Delsarte–Yudin and Cohn–Woo three-point bounds for 19 particles on the sphere S⁷ with the Riesz repulsion 1/√r

N = 19 classical particles lie on the unit sphere in ℝ⁸, and r is the chord between two. The energy E sums 1/√r over all 171 pairs, and E₀ is its minimum.

Bounds are rounded outwards (lower ones down, upper ones up). The percentages that pairs and triples leave or close come from the printed bounds.

With t = x·y = 1 − r²/2, a pair has f(t) = 1/(2 − 2t)^(1/4). The zonal polynomials of S⁷ are P₁ = t, P₂ = (8t² − 1)/7, P₃ = (10t³ − 3t)/7, P₄ = (40t⁴ − 20t² + 1)/21, … By the addition theorem, each structure factor S_k = 1 + (2/19) Σ_pairs P_k(t) is a sum of squares. For h = Σ c_k P_k,
E = 180.5 c₀ − 9.5 h(1) + Σ_pairs (f − h) + 9.5 Σ_(k≥1) c_k S_k,
so E₀ ≥ 180.5 c₀ − 9.5 h(1) if h ≤ f and c₁, c₂, … ≥ 0.

Where should h touch f? The uniform moments are ⟨t^j⟩ = 0, 1/8, 0, 3/80, … If S₁ to S_m vanished, a particle's 18 partners would have Σ t^j = 19⟨t^j⟩ − 1 = −1, 11/8, −1, −23/80, … up to j = m. Rule m, the Gauss or Radau quadrature for these sums, puts w partners at each root t of a polynomial. As f's derivatives are nonnegative, its Hermite interpolant there is an h ≤ f. Each has c_k ≥ 0, and proves E₀ ≥ 9.5 Σ w f. The last column is the rule's own 1 + Σ w P_(m+1)(t), which no real configuration can make negative. All entries are calculated from the unrounded t and w.
m | polynomial | t (w) | f(t) | lower bound | S_(m+1)
1 | 18t + 1 | −1/18 (18) | 0.8296 | 141.86 | −1.5
2 | (t + 1)(136t − 3) | −1 (1.37), 0.022 (16.63) | 0.7071, 0.8456 | 142.798 | −0.52
3 | 80t² + 56t − 3 | −3/4 (2.38), 1/20 (15.63) | 0.7311, 0.8517 | 142.9271 | 2.0
At m = 4, the rule has a root outside (−1, 1). Rule 3 has S₅ = 1.2, S₆ = 0.59, S₇ = 1.0, S₈ = 1.1, S₉ = 1.1, and nothing negative up to k = 16, so by duality those degrees add nothing.

For an explicit h of degree 3, round the nodes to −0.8, −0.8, 0, 0 (doubled where h is tangent). Calculated unrounded and shown to 6 decimals, f's divided differences are
order 0: 0.72598, 0.72598, 0.840896, 0.840896
order 1: 0.10083, 0.143646, 0.210224
order 2: 0.05352, 0.083222
order 3: 0.037129
h = 0.72598 + 0.10083(t + 0.8) + 0.05352(t + 0.8)² + 0.037129(t + 0.8)²t
= 0.840896 + 0.210224t + 0.112925t² + 0.037129t³
= 0.855012 + 0.221363 P₁ + 0.09881 P₂ + 0.02599 P₃.
Here f − h = (t + 0.8)²t² f⁽⁴⁾(ξ)/24 ≥ 0, h(1) = 1.201175 and E₀ ≥ 142.918.

Could real particles follow rule 3? Call its shells A, B. The polynomials ℓ_a = Σ ℓ_ak P_k that are 1 on shell a and 0 on the others are 0.0625 − 1.25 P₁, 0.9375 + 1.25 P₁. Sums of their products would be uniform averages, so a pair in shell c, at t, would carry 19 Σ ℓ_ak ℓ_bk P_k(t)/n_k − ℓ_a(1)δ_bc − ℓ_b(1)δ_ac triangles with the other sides a and b, where n_k = 1, 8 counts harmonics. The table uses the unrounded t and ℓ.
ab on c | Gram determinant | count
AA on A | −1.531 | −0.334
AB on A | −0.071 | 1.709
BB on A | 0.429 | 13.916
AA on B | −0.071 | 0.26
AB on B | 0.429 | 2.115
BB on B | 0.993 | 12.51
The count is negative for AA on A. The count is positive, although a negative determinant forbids the triangle, for AB on A and AA on B. About one particle, each of its B partners would see others at azimuthal cosines −0.754 (×2.115), 0.048 (×12.51), so (from the unrounded values) their structure factors on S⁶ would start 0, 0, 0.14, 1.94, 1.23, 0.49.

For three distinct particles x, y, z let u = x·y, v = x·z, p = y·z − uv and q = (1 − u²)(1 − v²). The zonal polynomials of the azimuths about x become Q₀ = 1, Q₁ = p, Q₂ = (7p² − q)/6, Q₃ = (3p³ − pq)/2, Q₄ = (33p⁴ − 18p²q + q²)/16, Q₅ = (143p⁵ − 110p³q + 15pq²)/48, … Averaged over triples, M_k[i, j] = 17⟨u^i v^j Q_k⟩ + ⟨u^(i+j) (1 − u²)^k⟩ is positive semidefinite, by the same addition theorem, and the Gram determinant requires q ≥ p². A semidefinite program adds this up to total degree D, and interval arithmetic verifies its bound.
D | moments | nearest shells t (w) with w > 0.06, uncertified | lower bound | seconds
6 | 22 | −1 (0.5), −0.66 (1.9), 0.01 (11.2), 0.13 (4.4) | 142.9455 | 0.09
8 | 40 | −0.83 (1.7), −0.08 (6.9), 0.1 (9), 0.36 (0.3) | 142.9818 | 0.3
10 | 66 | −1 (0.4), −0.8 (1.2), −0.41 (0.4), −0.02 (12.1), 0.2 (3.8) | 142.9864 | 0.3
12 | 101 | …, −0.94 (0.3), −0.78 (1.2), −0.14 (2), 0.02 (12.7), 0.29 (1.6) | 142.98936 | 2.5
14 | 146 | −1 (0.2), −0.81 (1.5), 0 (14.7), 0.31 (1.5) | 142.98974 | 8.1
16 | 203 | −1 (0.2), −0.81 (1.5), 0 (14.7), 0.31 (1.5) | no gain | 18

The best of 1000 numerical descents has, numerically, 2 kinds of site (14 + 5). Its pairs lie at t = −1 (×7), −0.809 (×5), −1/6 (×42), 0 (×70), 1/6 (×42), 0.309 (×5), where f = 0.7071, 0.7251, 0.8091, 0.8409, 0.8801, 0.9223 (at the unrounded t). Its verified energy gives 142.98974 ≤ E₀ ≤ 142.99658. Random positions average 147.415, so the correlation energy (the amount that the upper bound saves) is 4.418. Pairs alone leave 1.6% of the correlation energy. Triples close 26.5% of that at D = 6, 78.7% at D = 8, 85.3% at D = 10, 89.6% at D = 12, 90.2% at D = 14 and 90.2% at D = 16, leaving 0.15%.

At D = 8 the gain over pairs (uncertified) falls to 73% without M₀, 29% without M₁ and 60% without M₂. It stays above 95% without any one of q ≥ p², M₃ and M₄. At D = 14, S₁ to S₅ are 0, 0.0042, 0, 2.3, 0.63 in the relaxed optimum (where 0 means under 10⁻⁴) and 0, 0.0025, 0, 2.4, 0.22 in the trial. On the trial, the certificate's slack comes from penalized triangles (47%), M₂ (23%), M₃ (18%), M₀ (11%) and smaller terms (1%). No pair's slack can exceed the gap, so interval bounds on it show that a ground state has every r ≥ 0.72.